Sturm sequences for a spin-1 condensate of eleven atoms

Three boson modes hold 11 atoms with n₊ = n₋, and H = Un₀n₊ + δn₊ + g(a₊†a₋†a₀² + h.c.). Enclose the two lowest levels E₀ and E₁ for
  (a) U = 3, δ = 1, g = 2
  (b) U = −1, δ = 8, g = 2
  (c) U = −2, δ = −1, g = 1
  (d) U = −1, δ = 1, g = 1

Bounds are rounded outwards (lower ones down, upper ones up), and square roots are rounded up. Percentages come from the rounded numbers as printed, and are rounded up.

(a) In the states with n₊ = k, for k = 0 to 5, H is tridiagonal, and the squared element from k to k + 1 is cₖ = g²(k + 1)²(11 − 2k)(10 − 2k). The diagonal is d = (0, 28, 44, 48, 40, 20), and c = (440, 1152, 1512, 1280, 600). With √c ≤ (21, 34, 38.9, 35.8, 24.5), Gershgorin gives E₀ ≥ −28.9. Gaussian elimination writes H − E as a sum of squares, weighted by the pivots q₀ = d₀ − E and qₖ₊₁ = dₖ₊₁ − E − cₖ/qₖ. By Sylvester's law of inertia, as many are negative as there are levels below E. They are exact fractions, shown rounded:
E | pivots (rounded) | levels below E
−23.7 | 23.70, 33.13, 32.93, 25.79, 14.06, 1.04 | 0
−23.6 | 23.60, 32.96, 32.64, 25.28, 12.97, −2.65 | 1
−8.8 | 8.80, −13.20, 140.07, 46.01, 20.98, 0.20 | 1
−8.7 | 8.70, −13.87, 135.73, 45.56, 20.61, −0.42 | 2
So −23.7 < E₀ < −23.6 and −8.8 < E₁ < −8.7. E₁ − E₀ is 14.9 to within 0.7%.

(b) The diagonal is d = (0, −1, 2, 9, 20, 35), and c = (440, 1152, 1512, 1280, 600). With √c ≤ (21, 34, 38.9, 35.8, 24.5), Gershgorin gives E₀ ≥ −70.9.
E | pivots (rounded) | levels below E
−56 | 56.00, 47.14, 33.56, 19.95, 11.84, 40.34 | 0
−55 | 55.00, 46.00, 31.96, 16.69, −1.71, 440.40 | 1
−24 | 24.00, 4.67, −220.86, 39.85, 11.88, 8.48 | 1
−23 | 23.00, 2.87, −376.45, 36.02, 7.46, −22.42 | 2
So −56 < E₀ < −55 and −24 < E₁ < −23. E₁ − E₀ is 32 to within 3.2%.

(c) The diagonal is d = (0, −19, −30, −33, −28, −15), and c = (110, 288, 378, 320, 150). With √c ≤ (10.5, 17, 19.5, 17.9, 12.3), Gershgorin gives E₀ ≥ −70.4.
E | pivots (rounded) | levels below E
−60.4 | 60.40, 39.58, 23.12, 11.05, 3.45, 1.90 | 0
−60.3 | 60.30, 39.48, 23.00, 10.87, 2.86, −7.21 | 1
−39.5 | 39.50, 17.72, −6.76, 62.44, 6.38, 0.97 | 1
−39.4 | 39.40, 17.61, −6.96, 60.74, 6.13, −0.06 | 2
So −60.4 < E₀ < −60.3 and −39.5 < E₁ < −39.4. E₁ − E₀ is 20.9 to within 0.5%.

(d) The diagonal is d = (0, −8, −12, −12, −8, 0), and c = (110, 288, 378, 320, 150). With √c ≤ (10.5, 17, 19.5, 17.9, 12.3), Gershgorin gives E₀ ≥ −49.4.
E | pivots (rounded) | levels below E
−41.5 | 41.50, 30.85, 20.16, 10.75, 3.74, 1.43 | 0
−41.4 | 41.40, 30.74, 20.03, 10.53, 3.01, −8.41 | 1
−23.4 | 23.40, 10.70, −15.52, 35.76, 6.45, 0.15 | 1
−23.3 | 23.30, 10.58, −15.92, 35.04, 6.17, −1.02 | 2
So −41.5 < E₀ < −41.4 and −23.4 < E₁ < −23.3. E₁ − E₀ is 18.1 to within 0.6%.